Exactly solvable pieces for the spin-1 Heisenberg model on the diamond-decorated square lattice, J = (1, 1)

Spins 1 sit on the infinite square lattice with every bond replaced by a bonded pair of sites, each joined to both its ends. Its 2D cell has five sites (A, B1 to B4), and B1(0,−1) is B1 shifted by (0,−1) cells. Each cell's ten bonds form two symmetry classes:
class 1, J₁ = 1: A–B1, A–B1(0,−1), A–B2, A–B2(0,−1), A–B3, A–B3(1,0), A–B4, A–B4(1,0) (making a connected net)
class 2, J₂ = 1: B1–B2, B3–B4 (making dimers)
H = Σ J Sᵢ·Sⱼ counts each bond once, with ħ = 1. Bound the ground-state energy per site, e.

Decimal bounds are rounded outwards (lower ones down, upper ones up). Gaps and percentages come from the printed numbers.

Let cₖ be the mean of ⟨S·S⟩ over class k. The classes have 8/5 and 2/5 bonds per site, so e = (8/5)c₁ + (2/5)c₂. An operator inequality on a small piece, averaged over its symmetry copies, constrains c₁ and c₂ in any state. Minimizing e under such constraints gives a lower bound. A piece's sites are numbered as listed, and a sum of spins shares its letter with its quantum number.

Single bonds allow −2 ≤ c₁, c₂ ≤ 1, so e ≥ −4, with the optimum c = (−2, −2).

Stars.
(a) On the three-arm star {B1, A, B2, A(0,1)}, K = S₂+S₃+S₄ and T = S₁+K give S₁·K = (1/2)T(T+1) − (1/2)K(K+1) − 1, with minimum −4 at (K, T) = (3, 2) (next −3 at (2, 1), then −2 at (1, 0)). Its bonds 1–2, 1–4 (class 1) and 1–3 (class 2) give 2c₁ + c₂ ≥ −4, which the last optimum's −6 violates.
(b) On the eight-arm star {A, B1, B2, B3, B4, B1(0,−1), B2(0,−1), B3(1,0), B4(1,0)}, K = S₂+…+S₉ and T = S₁+K give S₁·K = (1/2)T(T+1) − (1/2)K(K+1) − 1, with minimum −9 at (K, T) = (8, 7) (next −8 at (7, 6), then −7 at (6, 5)). Its eight bonds of class 1 give 8c₁ ≥ −9, which the last optimum's −16 violates.
By (a) and (b), e = (2/5)(2c₁ + c₂) + (1/10)(8c₁) ≥ −8/5 − 9/10 = −5/2, now at c = (−9/8, −7/4).

Simplices.
(c) On the triangle {A, B1, B2}, T = S₁+S₂+S₃ gives S₁·S₂ + S₁·S₃ + S₂·S₃ = (1/2)T(T+1) − 3, with minimum −3 at T = 0 (next −2 at 1, then 0 at 2). Its bonds 1–2, 1–3 (class 1) and 2–3 (class 2) give 2c₁ + c₂ ≥ −3, which the last optimum's −4 violates.
By (b) and (c), e = (1/10)(8c₁) + (2/5)(2c₁ + c₂) ≥ −9/10 − 6/5 = −21/10, now at c = (−9/8, −3/4).

Complete multipartite pieces.
(d) On the square {A, A(1,0), B3(1,0), B4(1,0)} (opposite corners first), K = S₁+S₂, L = S₃+S₄ and T = K+L give K·L = (1/2)T(T+1) − (1/2)L(L+1) − (1/2)K(K+1), with minimum −6 at (K, L, T) = (2, 2, 0) (next −5 at (2, 2, 1)). Its four bonds of class 1 give 4c₁ ≥ −6, which the last optimum's −9/2 satisfies.
They gain nothing, as c = (−9/8, −3/4) still satisfies the one inequality kept for these pieces.

Pieces with weighted inner bonds.
(e) On the four-triangle windmill {A, B1, B2, B3, B4, B1(0,−1), B2(0,−1), B3(1,0), B4(1,0)}, K = S₂+S₃, L = S₄+S₅, M = S₆+S₇, N = S₈+S₉, P = K+L+M+N and T = S₁+P give 2S₁·P + S₈·S₉ + S₆·S₇ + S₄·S₅ + S₂·S₃ = T(T+1) − P(P+1) + (1/2)N(N+1) + (1/2)M(M+1) + (1/2)L(L+1) + (1/2)K(K+1) − 10, with minimum −14 at (K, L, M, N, P, T) = (1, 1, 1, 1, 4, 3), (1, 1, 1, 2, 5, 4), (1, 1, 2, 2, 6, 5), (1, 2, 2, 2, 7, 6) and (2, 2, 2, 2, 8, 7) (next −13), up to swapping like groups of sites. Its eight class-1 and four class-2 bonds, counted with their weights, give 16c₁ + 4c₂ ≥ −14, which the last optimum's −21 violates.
By (e), e = (1/10)(16c₁ + 4c₂) ≥ −7/5, now at c = (−5/8, −1).

Trial states give upper bounds.
Put B1, B2, B3 and B4 down and A up in every cell. Then 8 of 8 and 0 of 2 bonds are antiparallel, so c = (−1, 1) and e ≤ −6/5 = −1.2.
On each antiparallel bond, with i up and j down, now apply exp(−2iθ SˣᵢSʸⱼ), and write s = sin θ, u = cos θ. These gates commute, and a partner of spin S shortens a site's mean spin by u^(2S). Summing 2S over a site's partners gives m = 16 (A) and 4 (B1, B2, B3, B4). With g = uᵐ⁻¹, a gated bond's ⟨S·S⟩ is multiplied by gᵢgⱼ + s(gᵢ + gⱼ), and any other's by u^(2S) for each partner that its ends don't share:
  c₁ = −u¹⁸ − su³ − su¹⁵
  c₂ = 1
At s = 0.1, c ≈ (−1.1048, 1) and e ≤ −1.3676.
Or isolate the braced square {B1, B2, A, A(0,1)} and the bonds {B3, B4}, {B1(0,1), B2(0,1)} and {B3(0,1), B4(0,1)}, repeated by (1,1) and (1,−1). Rotation-averaged ground states make all other bonds vanish. On {B1, B2, A, A(0,1)}, K = S₃+S₄ and T = S₁+S₂+K give S₁·S₂ + S₁·K + S₂·K = (1/2)T(T+1) − (1/2)K(K+1) − 2, with minimum −5 at (K, T) = (2, 0). So e ≤ (−5 − 3 × 2)/10 = −11/10 = −1.1.

Each row keeps the pieces above it, except in the last column. Gaps run from the exact fractions above to the −1.3676 of the gated state, relative to its magnitude.
pieces added | inequalities kept for these pieces (the strongest for each left side) | e ≥ | gap | e ≥ from these and single bonds
single bonds | 4 | −4.0000 | 192% | −4.0000
stars | 3 | −2.5000 | 83% | −2.5000
simplices | 1 | −2.1000 | 54% | −2.8000
complete multipartite pieces | 1 | −2.1000 | 54% | −3.2000
pieces with weighted inner bonds | 20 | −1.4000 | 2.4% | −1.4000
The last column also rests on:
  for simplices, e = (4/5)c₁ + (2/5)(2c₁ + c₂) ≥ −8/5 − 6/5 = −14/5
  for complete multipartite pieces, e = (2/5)c₂ + (2/5)(4c₁) ≥ −4/5 − 12/5 = −16/5
Of the inequalities kept in all rows together, 20 aren't printed above, as no bound in the table needs them.

So −1.4000 ≤ e ≤ −1.3676. With e ≤ −1.3676, the inequalities above force −1.125 ≤ c₁ ≤ −0.354.

Varying J₂ alone also uses:
  8c₁ + 4c₂ ≥ −9, from weights 1 (1–2, 1–3, 1–4, 1–5, 1–6, 1–7, 1–8, 1–9, 2–3, 4–5, 6–7, 8–9) on the four-triangle windmill {A, B1, B2, B3, B4, B1(0,−1), B2(0,−1), B3(1,0), B4(1,0)}
The bound is then a broken line:
J₂ | optimal c | e ≥
0 to 1 | (−9/8, 1) | −9/5 + (2/5)J₂
1 to 2 | (−5/8, −1) | −1 − (2/5)J₂